TM gap above band 2 of a hexagonal photonic crystal of round rods, with plane group p6mm

Light in the plane of an infinite crystal obeys −∇²E = (2πν)² εE, for the field perpendicular to the plane, where ν is 1 over the vacuum wavelength. The cell is spanned by two unit vectors 120° apart. With centres in fractional coordinates, ε = 16 in discs of radius 0.13 centred at (1/3, 2/3) and (2/3, 1/3); and ε = 1 elsewhere. Bound max ν₂(k) and min ν₃(k) over the Brillouin zone.

Bounds, including that on |k|, are rounded outwards (lower ones down, upper ones up). So are the percentages that bound gap/midgap, which come from the printed bounds on ν.

Wave vectors are listed in the reciprocal basis, so exp(2πi G·r) is periodic for integers G = (h, j), and |G|² = (4/3)[h² + hj + j²]. The discs fill f = 2×π×0.13²/(√3/2) ≈ 0.1226 of the cell. So ε has mean 2.839 and Fourier coefficients 15 × f F S, where F = 2J₁(x)/x at x = 2π|G| × radius, and S is the mean of exp(−2πi G·r) over the centres. These are the first few, with each entry calculated from unrounded values:

G | G² | x | F | S | coefficient
(1, 0) | 4/3 | 0.94 | 0.893 | −0.5 | −0.821
(1, 1) | 4 | 1.63 | 0.702 | 1 | 1.290
(2, 0) | 16/3 | 1.89 | 0.616 | −0.5 | −0.567
(2, 1) | 28/3 | 2.50 | 0.399 | −0.5 | −0.367
(3, 0) | 12 | 2.83 | 0.283 | 1 | 0.520
(2, 2) | 16 | 3.27 | 0.143 | 1 | 0.264
(3, 1) | 52/3 | 3.40 | 0.105 | −0.5 | −0.097

Write [g] for a function's matrix in the kept plane waves. Ritz's method, with [ε], gives upper bounds. By Cauchy–Schwarz, multiplication by a positive g is at least the operator that is [1/g]⁻¹ on those waves and 0 on the rest. Apply that to g = c − ε, with a constant c > 16. The omitted waves then decouple and see ε = c. So replacing [ε] by c − [1/g]⁻¹ gives lower bounds, so long as each omitted wave has |k + G|² ≥ cν².

For example, at k = (1/2, 0) keep the two waves with |k + G|² = 1/3, the next having 1. The better standing wave puts 0.1226 + 0.0547 of its square in the discs, so ν₁² ≤ (1/3)/(0.1773×16 + 0.8227×1), or ν₁ ≤ 0.302. For ν = 0.212, c ≈ 22.25, and the replacement's larger eigenvalue is c − 1/(0.1773×0.16000 + 0.8227×0.047059) ≈ 7.343, at most |k|²/ν² ≈ 7.417. So ν₁ ≥ 0.212 there.

Symmetry and time reversal leave 1/12 of the zone, a triangle with corners Γ = (0, 0), M = (1/2, 0) and K = (1/3, 1/3). There |k| ≤ 0.667, so c = (least omitted |G| − 0.667)²/0.74², rounded down, serves up to ν = 0.74. Where a coarse search puts the edges:

waves | next G² | c | ν₂ at Γ | ν₃ at K | time
13 | 16/3 | 4.92 | ≤ 0.419, no lower bound | ≤ 0.596, no lower bound | 4 ms
43 | 52/3 | 22.3 | [0.368, 0.390] | [0.518, 0.573] | 10 ms
121 | 48 | 71.5 | [0.3860, 0.3890] | [0.5599, 0.5652] | 32 ms
349 | 388/3 | 209 | [0.38821, 0.38875] | [0.56361, 0.56457] | 0.3 s

With 349 waves, the symmetry points and corners have:

k | vacuum ν² | ν₂ | ν₃
Γ | 0, 4/3 (×6) | [0.388, 0.389] | [0.685, 0.688]
M | 1/3 (×2), 1 (×2) | [0.321, 0.323] | [0.596, 0.598]
K | 4/9 (×3) | [0.308, 0.310] | [0.563, 0.565]

The quadratic form is convex in k. So on a triangle, the top Ritz value in the centre's two lowest states is greatest at a corner, and bounds ν₂ from above. Five triangles give ν₂ ≤ 0.3923:

corners | its ν there
Γ, (1/8, 0), (1/12, 1/12) | 0.3923, 0.3853, 0.3846
(1/12, 1/12), (1/4, 0), (1/6, 1/6) | 0.3860, 0.3739, 0.3682
(1/8, 0), (1/4, 0), (1/12, 1/12) | 0.3853, 0.3742, 0.3847
(1/6, 1/6), M, K | 0.3794, 0.3356, 0.3330
(1/4, 0), M, (1/6, 1/6) | 0.3749, 0.3333, 0.3745

For ν₃, take the lower-bound form, replace it by its tangent in k at the centre, and add a large penalty, of rank two, on its own two lowest states there. The least eigenvalue is then at most ν₃², and concave in k, so it's least at a corner. Five triangles give ν₃ ≥ 0.5345, as the worst cell keeps the better bound that the same test gave on a larger cell, from which it was cut:

corners | its ν there | bound kept from a larger cell
Γ, (1/4, 0), (1/6, 1/6) | 0.6738, 0.6343, 0.6130 | –
(1/6, 1/6), (1/3, 1/12), K | 0.6098, 0.5961, 0.5325 | 0.5345 on (1/6, 1/6), M, K
(1/4, 0), M, (1/6, 1/6) | 0.6336, 0.5674, 0.6100 | –
(1/3, 1/12), (5/12, 1/6), K | 0.5894, 0.5758, 0.5459 | –
(1/3, 1/12), M, (5/12, 1/6) | 0.5960, 0.5918, 0.5727 | –

Now bisect the worst cell repeatedly, each half keeping its parent's bound if that is better.

triangles | max ν₂ ≤ | min ν₃ ≥ | gap/midgap ≥ | time
1 + 1 | 0.4429 | 0.5000 | 12.1% | 0.1 s
5 + 5 | 0.3923 | 0.5345 | 30.6% | 0.7 s
20 + 20 | 0.3888 | 0.5634 | 36.6% | 2.7 s
20 + 80 | 0.3888 | 0.5636 | 36.7% | 7.9 s

So 0.3888 < ν < 0.5636 has no TM mode. Conversely ν₂ ≥ 0.38821 at Γ and ν₃ ≤ 0.56457 at K, which encloses both edges and limits the ratio to 37.1%. Before rounding, the cutoff's uncertainty in those two levels makes up nearly all of the enclosures' combined width. Those two Ritz states hold 96% and 47% of their electric energy where ε = 16.

TE modes fill this gap: band 1 runs from 0 at Γ to above 0.543 at K and band 2 runs from below 0.53 at M to above 0.686 at Γ.

With 151 waves and other sizes:

radius | max ν₂ | min ν₃
0.115 | [0.411, 0.417] | [0.597, 0.603]
0.125 | [0.393, 0.398] | [0.572, 0.579]
0.135 | [0.377, 0.382] | [0.544, 0.552]
0.145 | [0.364, 0.368] | [0.517, 0.524]

Raising ε anywhere lowers every frequency, so 0.417 < ν < 0.517 stays free of TM modes even if each radius errs independently by up to 0.015.